A lower bound worked in full for MgNC with Mg–N–C at 135°, (3e, 4o)

The model geometry is linear, with these bond lengths in Å: Mg–N 1.95; C–N 1.18. From there the angle Mg–N–C is set to 135°. H is the Coulomb Hamiltonian of 3 electrons in the 4 natural orbitals of a ²A′ CASSCF/def2-SVP solution, with 11 inner orbitals (10 a′, 1 a″) kept full.

Orbitals (Cs labels; main atomic weights; outer means beyond the valence shells):
1 (a″): π(C–N); N 2p 64%, C 2p 35%
2 (a′): on Mg; Mg 3s 77%, Mg 3p 19%
3 (a″): π*(C–N); C 2p 62%, N 2p 36%
4 (a″): outer

With E_pq = Σ_σ a†_pσ a_qσ, and leaving out the constant energy of the nuclei and inner orbitals, H = Σ h_pq E_pq + ½ Σ (pq|rs)(E_pq E_rs − δ_qr E_ps). The integrals below, rounded to whole millihartrees (mEh), define this finite model, whose lower bounds say nothing about the continuum. Those not related to them by permutation symmetry are zero.
h₁₁ = −1157, h₂₂ = −639, h₃₃ = −693, h₄₄ = −176, h₁₃ = −101, h₁₄ = −93, h₃₄ = 53
(11|11) = 527, (22|22) = 317, (33|33) = 558, (44|44) = 424, (11|22) = 170, (11|33) = 520, (11|44) = 456, (22|33) = 161, (22|44) = 181, (33|44) = 440
(12|12) = 1, (13|13) = 147, (14|14) = 82, (23|23) = 1, (24|24) = 2, (34|34) = 45
(11|13) = 74, (11|14) = 107, (11|34) = 18, (12|23) = 1, (12|24) = −1, (13|14) = 11, (13|22) = 21, (13|33) = 35, (13|34) = 60, (13|44) = 64, (14|22) = −6, (14|33) = 120, (14|34) = 14, (14|44) = 78, (33|34) = 4, (34|44) = 13

Enclose its lowest doublet energy E by a trial state and a certificate short enough to check.

Energy bounds are rounded outwards (lower ones down, upper ones up), and floors on eigenvalues and the certificate's constant are rounded down. Gaps come from the printed energies.

The determinant Φ with occupations |2100⟩ has E₀ = 2h₁₁ + h₂₂ + (11|11) + 2(11|22) − (12|12) = −2087. These orthogonal functions have its spin:
E₃₁²Φ/2, with coupling to Φ (13|13) = 147, lies −2h₁₁ + 2h₃₃ − (11|11) + (33|33) − 2(11|22) + 2(22|33) + (12|12) − (23|23) = 941 above it
E₄₁²Φ/2, with coupling to Φ (14|14) = 82, lies −2h₁₁ + 2h₄₄ − (11|11) + (44|44) − 2(11|22) + 2(22|44) + (12|12) − (24|24) = 1880 above it
On Φ and these, H − E₀ has the lower triangle [0; 147, 941; 82, 45, 1880]. The coefficients 1, −0.15, −0.04 give E ≤ −2087 − 25.9395/1.0241 ≤ −2112.32. Full CI, which is numerically exact, gives E ≤ −2112.338, so the correlation energy E₀ − E is 25.338 mEh.

On 3 electrons, H is a sum over pairs of K = (h + h′)/2 + v, where h and h′ act on the pair's two electrons and v is their repulsion. A doublet has on average 1.5 singlet and 1.5 triplet pairs. Each costs at least K's lowest eigenvalue for its spin (the D condition). The normalized pair 11 has 2×(−1157)/2 + 527 = −630.0, and 12 has (−1157 − 639)/2 + 170 ± 1. Here are K's blocks, as rounded lower triangles, each with a floor on its eigenvalues that was proved by exact elimination.
Singlet 11, 13, 14, 22, 33, 34, 44: [−630.0; 33.2, −258.0; 85.6, 55.5, −128.5; 1.0, 1.4, −1.4, −322.0; 147.0, −21.9, 84.9, 1.0, −135.0; 15.6, 133.5, 27.5, 0, 43.1, 50.5; 82.0, 19.8, 44.5, 2.0, 45.0, 55.9, 248.0] ≥ −683.9
Singlet 12, 23, 24: [−727.0; −28.5, −504.0; −53.5, 26.5, −224.5] ≥ −735.5
Triplet 12, 23, 24: [−729.0; 30.5, −506.0; 51.5, 26.5, −228.5] ≥ −737.6
Triplet 13, 14, 34: [−552.0; 33.5, −292.5; −13.5, −0.5, −39.5] ≥ −556.6
So E ≥ −1.5×735.5 − 1.5×737.6 ≥ −2209.7, a gap of 384% of the correlation energy.

Holes give the Q condition. The full shell has the Fock elements F₁₁ = −1157 + 527 + 2×170 − 1 + 2×520 − 147 + 2×456 − 82 = 1432, F₂₂ = −639 + 317 + 2×170 − 1 + 2×161 − 1 + 2×181 − 2 = 698, F₃₃ = −693 + 558 + 2×520 − 147 + 2×161 − 1 + 2×440 − 45 = 1914, F₄₄ = −176 + 424 + 2×456 − 82 + 2×181 − 2 + 2×440 − 45 = 2273, F₁₃ = 163, F₁₄ = 261 and F₃₄ = 95, and the energy tr(h + F) = 3652. Its 5 holes have −F for h and the same repulsion, and form 4 singlet and 6 triplet pairs.
Singlet 11, 13, 14, 22, 33, 34, 44: [−189.0; 47.0, −169.5; 59.0, 5.3, −388.3; 1.0, 1.4, −1.4, −32.0; 147.0, −8.1, 84.9, 1.0, −399.0; 15.6, 114.8, 37.3, 0, −27.9, −561.8; 82.0, 19.8, 18.0, 2.0, 45.0, −15.2, −712.5] ≥ −729.7
Singlet 12, 23, 24: [−361.5; −18.8, −491.0; −72.3, −23.8, −559.8] ≥ −591.5
Triplet 12, 23, 24: [−363.5; 20.8, −493.0; 70.3, −23.8, −563.8] ≥ −594.4
Triplet 13, 14, 34: [−463.5; −16.8, −552.3; 5.3, 9.3, −651.8] ≥ −653.0
So E ≥ 3652 − 4×729.7 − 6×653.0 = −3184.8, a gap of 4233%.

Subtracting squares first does better. Let γ_pq = ⟨E_pq⟩ and Γ_pq,rs = Σ_στ ⟨a†_pσ a†_qτ a_sτ a_rσ⟩ = Γ_qp,sr = Γ_rs,pq in a real state, so that ⟨H⟩ = Σ h_pq γ_pq + ½ Σ (pr|qs) Γ_pq,rs. ‖B‖² is ⟨B†B⟩ summed over any spin components, P†_pq = a†_p↑a†_q↓ + a†_q↑a†_p↓ (one term if p = q), and σ_pq = a†_p σ a_q with Pauli's matrices.
s₁ = ‖P†₁₁ + 0.15P†₃₃ + 0.04P†₄₄‖² = 1.0241 − γ₁₁ − 0.0225γ₃₃ − 0.0016γ₄₄ + 0.5Γ₁₁,₁₁ + 0.01125Γ₃₃,₃₃ + 0.0008Γ₄₄,₄₄ + 0.15Γ₁₁,₃₃ + 0.04Γ₁₁,₄₄ + 0.006Γ₃₃,₄₄
s₂ = ‖E₁₄ − 0.31E₂₂ + 0.04E₄₁ + 0.31‖² = 0.0961 + 0.0016γ₁₁ − 0.0961γ₂₂ + γ₄₄ + 0.6448γ₁₄ + 1.0016Γ₁₄,₄₁ + 0.0961Γ₂₂,₂₂ + 0.08Γ₁₁,₄₄ − 0.6448Γ₁₂,₄₂
s₃ = ‖E₁₃ − 0.53E₂₂ + 0.15E₃₁ + 0.53‖² = 0.2809 + 0.0225γ₁₁ − 0.2809γ₂₂ + γ₃₃ + 1.219γ₁₃ + 1.0225Γ₁₃,₃₁ + 0.2809Γ₂₂,₂₂ + 0.3Γ₁₁,₃₃ − 1.219Γ₁₂,₃₂
s₄ = ‖σ₁₃ − 0.15σ₃₁ − 0.01σ₂₂‖² = 0.0675γ₁₁ + 0.0003γ₂₂ + 3γ₃₃ − 2.045Γ₁₃,₁₃ − 1.0225Γ₁₃,₃₁ − 0.0003Γ₂₂,₂₂ + 0.9Γ₁₁,₃₃ + 0.034Γ₁₂,₂₃ + 0.017Γ₁₂,₃₂
s₅ = ‖σ₁₄ − 0.04σ₄₁‖² = 0.0048γ₁₁ + 3γ₄₄ − 2.0032Γ₁₄,₁₄ − 1.0016Γ₁₄,₄₁ + 0.24Γ₁₁,₄₄
s₆ = ‖E₁₄ + 0.56E₁₃ + 0.08E₃₁ + 0.04E₄₁‖² = 0.008γ₁₁ + 0.3136γ₃₃ + γ₄₄ + 1.12γ₃₄ + 0.32Γ₁₃,₃₁ + 1.0016Γ₁₄,₄₁ + 0.0896Γ₁₁,₃₃ + 0.2048Γ₁₁,₃₄ + 0.08Γ₁₁,₄₄ + 1.1264Γ₁₃,₄₁

In ⟨H⟩ − 116.2s₁ − 326.8s₂ − 99s₃ − 71.9s₄ − 148.5s₅ − 77s₆, these coefficients change:
constant: −1.0241×116.2 − 0.0961×326.8 − 0.2809×99 ≥ −178.22
γ₁₁: −1157 + 116.2 − 0.0016×326.8 − 0.0225×99 − 0.0675×71.9 − 0.0048×148.5 − 0.008×77 ≈ −1049.73
γ₂₂: −639 + 0.0961×326.8 + 0.2809×99 − 0.0003×71.9 ≈ −579.81
γ₃₃: −693 + 0.0225×116.2 − 99 − 3×71.9 − 0.3136×77 ≈ −1029.23
γ₄₄: −176 + 0.0016×116.2 − 326.8 − 3×148.5 − 77 ≈ −1025.11
γ₁₃: −202 − 1.219×99 ≈ −322.68
γ₁₄: −186 − 0.6448×326.8 ≈ −396.72
γ₃₄: 106 − 1.12×77 = 19.76
Γ₁₁,₁₁: 263.5 − 0.5×116.2 = 205.4
Γ₁₃,₁₃: 520 + 2.045×71.9 ≈ 667.04
Γ₁₃,₃₁: 147 − 1.0225×99 + 1.0225×71.9 − 0.32×77 ≈ 94.65
Γ₁₄,₁₄: 456 + 2.0032×148.5 ≈ 753.48
Γ₁₄,₄₁: 82 − 1.0016×326.8 + 1.0016×148.5 − 1.0016×77 ≈ −173.71
Γ₂₂,₂₂: 158.5 − 0.0961×326.8 − 0.2809×99 + 0.0003×71.9 ≈ 99.31
Γ₃₃,₃₃: 279 − 0.01125×116.2 ≈ 277.69
Γ₄₄,₄₄: 212 − 0.0008×116.2 ≈ 211.91
Γ₁₁,₃₃: 147 − 0.15×116.2 − 0.3×99 − 0.9×71.9 − 0.0896×77 ≈ 28.26
Γ₁₁,₃₄: 22 − 0.2048×77 ≈ 6.23
Γ₁₁,₄₄: 82 − 0.04×116.2 − 0.08×326.8 − 0.24×148.5 − 0.08×77 ≈ 9.41
Γ₁₂,₂₃: 2 − 0.034×71.9 ≈ −0.44
Γ₁₂,₃₂: 42 + 1.219×99 − 0.017×71.9 ≈ 161.46
Γ₁₂,₄₂: −12 + 0.6448×326.8 ≈ 198.72
Γ₁₃,₄₁: 22 − 1.1264×77 ≈ −64.73
Γ₃₃,₄₄: 45 − 0.006×116.2 ≈ 44.3
Sharing each, unrounded, among its equal moments gives new integrals, and a new K.
Singlet 11, 13, 14, 22, 33, 34, 44: [−638.93; −9.43, −277.80; 11.06, −9.43, −457.66; 1.00, 1.41, −1.41, −381.19; 28.26, −64.59, 84.85, 1.00, −473.85; 4.41, 80.82, −2.67, 0, 12.64, −542.17; 9.41, 19.80, −29.95, 2.00, 44.30, 25.37, −601.30] ≥ −643.80
Singlet 12, 23, 24: [−643.77; −0.16, −642.52; −0.82, 4.94, −619.46] ≥ −643.80
Triplet 12, 23, 24: [−645.77; −0.28, −644.52; −1.18, 4.94, −623.46] ≥ −645.84
Triplet 13, 14, 34: [−467.10; 55.31, −110.24; 39.18, −30.67, −632.17] ≥ −644.40
So E ≥ −178.22 − 1.5×643.80 − 1.5×645.84 = −2112.68, a gap of 1.3%, and with the short trial state −2112.68 ≤ E ≤ −2112.32.

What each square buys, with the weights optimized afresh each time:
square | E ≥ with those up to it | E ≥ with all but it
s₁ | −2154.7 | −2155.7
s₂ | −2139.3 | −2136.4
s₃ | −2123.7 | −2137.4
s₄ | −2114.6 | −2120.3
s₅ | −2113.5 | −2114.6
s₆ | −2112.7 | −2113.5

A semidefinite program over all squares of aa, a†a† and a†a (DQG) certifies −2112.342 (a gap of 0.016%, in 0.08 s). Adding T1 and T2′, the sums of two squares of cubic operators whose three-electron terms cancel, gives −2112.339 (exact but for rounding).